Local energies for the transverse-field Ising model on two triangles that share a side

The bonds ⟨ij⟩ are 1–2, 1–3, 2–3, 2–4, 3–4. With Pauli matrices, H = Σ J ZᵢZⱼ − Σ h Xᵢ. Enclose the lowest eigenvalue E₀ for
  (a) J = 2; h = 1
  (b) J = −3 on 2–3 and −1 elsewhere; h = 4 on sites 1, 4 and 2 elsewhere
  (c) J = −3; h = 2

Bounds are rounded outwards (lower ones down, upper ones up). Percentages come from the rounded numbers as printed.

(a) No off-diagonal element is positive, so by Perron–Frobenius some ground state is nonnegative and has every symmetry. Up to the site permutations (1 4) and (2 3), and flipping all spins, the amplitudes (with their weights) are ψ₁ on ↑↑↑↑ (2), ψ₂ on ↓↑↑↑ (4), ψ₃ on ↑↓↑↑ (4), ψ₄ on ↓↓↑↑ (4), ψ₅ on ↓↑↑↓ (2). The weight w counts the configurations that share an amplitude. H is symmetric for the squared norm Σ wψ², and ⟨H⟩ = Σ wψ(Hψ)/Σ wψ². On the amplitudes, H acts as
  (Hψ)₁ = 10ψ₁ − 2ψ₂ − 2ψ₃
  (Hψ)₂ = −ψ₁ + 2ψ₂ − 2ψ₄ − ψ₅
  (Hψ)₃ = −ψ₁ − 2ψ₃ − 2ψ₄ − ψ₅
  (Hψ)₄ = −2ψ₂ − 2ψ₃ − 2ψ₄
  (Hψ)₅ = −2ψ₂ − 2ψ₃ − 6ψ₅
The row sums are 6, −2, −6, −6, −10, so E₀ ≥ −10 (Gershgorin).

For any positive ψ, the lowest level is a weighted average of the entry-by-entry ratios Hψ/ψ, as the overlap of ψ with that nonnegative ground state shows. So the least ratio is a lower bound (Barta), while ⟨H⟩ is an upper bound. ψ = (1, 1, 2, 2, 4) gives Hψ = (4, −7, −13, −10, −30), with ratios 4, −7, −6.5, −5, −7.5. The least gives E₀ ≥ −15/2 = −7.5, and ⟨H⟩ = (8 − 28 − 104 − 80 − 240)/(2 + 4 + 16 + 16 + 32) = −222/35 ≤ −6.3428.

ψ = (1, 2, 3, 2, 10) gives Hψ = (0, −11, −21, −14, −70), with ratios 0, −5.5, −7, −7, −7. The least gives E₀ ≥ −7, and ⟨H⟩ = (−88 − 252 − 112 − 1400)/(2 + 16 + 36 + 16 + 200) = −926/135 ≤ −6.8592.

ψ = (4, 11, 20, 13, 68) gives Hψ = (−22, −76, −138, −88, −470), with ratios of about −5.5, −6.91, −6.9, −6.77, −6.91. The least gives E₀ ≥ −235/34 ≥ −6.9118, and ⟨H⟩ = (−176 − 3344 − 11040 − 4576 − 63920)/(32 + 484 + 1600 + 676 + 9248) ≤ −6.8983.

Hence −6.9118 ≤ E₀ ≤ −6.8983, a gap of 1.5% of the trial energy's depth below the best unsymmetrized configuration (at −6). Numerically (uncertified) E₀ ≈ −6.8990, so the lower bound has 95% of the slack.

(b) Now
  (Hψ)₁ = −7ψ₁ − 8ψ₂ − 4ψ₃
  (Hψ)₂ = −4ψ₁ − 3ψ₂ − 4ψ₄ − 4ψ₅
  (Hψ)₃ = −2ψ₁ + 3ψ₃ − 8ψ₄ − 2ψ₅
  (Hψ)₄ = −4ψ₂ − 8ψ₃ + 3ψ₄
  (Hψ)₅ = −8ψ₂ − 4ψ₃ + ψ₅
The row sums are −19, −15, −9, −9, −11, so E₀ ≥ −19.

ψ = (6, 4, 2, 2, 3) gives Hψ = (−82, −56, −28, −26, −37), with ratios of about −13.67, −14, −14, −13, −12.33. The least gives E₀ ≥ −14, and ⟨H⟩ = (−984 − 896 − 224 − 208 − 222)/(72 + 64 + 16 + 16 + 18) = −1267/93 ≤ −13.6236.

ψ = (15, 10, 5, 5, 7) gives Hψ = (−205, −138, −69, −65, −93), with ratios of about −13.67, −13.8, −13.8, −13, −13.29. The least gives E₀ ≥ −69/5 = −13.8, and ⟨H⟩ = (−6150 − 5520 − 1380 − 1300 − 1302)/(450 + 400 + 100 + 100 + 98) = −559/41 ≤ −13.6341.

ψ = (81, 54, 27, 26, 37) gives Hψ = (−1107, −738, −363, −354, −503), with ratios of about −13.67, −13.67, −13.44, −13.62, −13.59. The least gives E₀ ≥ −41/3 ≥ −13.6667, and ⟨H⟩ = (−179334 − 159408 − 39204 − 36816 − 37222)/(13122 + 11664 + 2916 + 2704 + 2738) ≤ −13.6369.

Hence −13.6667 ≤ E₀ ≤ −13.6369, a gap of 0.45% of the trial energy's depth below the best unsymmetrized configuration (at −7). Numerically E₀ ≈ −13.6373, so the lower bound has 99% of the slack.

(c) Now
  (Hψ)₁ = −15ψ₁ − 4ψ₂ − 4ψ₃
  (Hψ)₂ = −2ψ₁ − 3ψ₂ − 4ψ₄ − 2ψ₅
  (Hψ)₃ = −2ψ₁ + 3ψ₃ − 4ψ₄ − 2ψ₅
  (Hψ)₄ = −4ψ₂ − 4ψ₃ + 3ψ₄
  (Hψ)₅ = −4ψ₂ − 4ψ₃ + 9ψ₅
The row sums are −23, −11, −5, −5, 1, so E₀ ≥ −23.

ψ = (4, 1, 1, 1, 1) gives Hψ = (−68, −17, −11, −5, 1), with ratios −17, −17, −11, −5, 1. The least gives E₀ ≥ −17, and ⟨H⟩ = (−544 − 68 − 44 − 20 + 2)/(32 + 4 + 4 + 4 + 2) = −337/23 ≤ −14.6521.

ψ = (20, 4, 3, 2, 2) gives Hψ = (−328, −64, −43, −22, −10), with ratios of about −16.4, −16, −14.33, −11, −5. The least gives E₀ ≥ −82/5 = −16.4, and ⟨H⟩ = (−13120 − 1024 − 516 − 176 − 40)/(800 + 64 + 36 + 16 + 8) = −3719/231 ≤ −16.0995.

ψ = (88, 16, 11, 6, 5) gives Hψ = (−1428, −258, −177, −90, −63), with ratios of about −16.23, −16.125, −16.09, −15, −12.6. The least gives E₀ ≥ −357/22 ≥ −16.2273, and ⟨H⟩ = (−251328 − 16512 − 7788 − 2160 − 630)/(15488 + 1024 + 484 + 144 + 50) ≤ −16.1965.

Hence −16.2273 ≤ E₀ ≤ −16.1965, a gap of 2.6% of the trial energy's depth below the best unsymmetrized configuration (at −15). Numerically E₀ ≈ −16.1992, so the lower bound has 91% of the slack.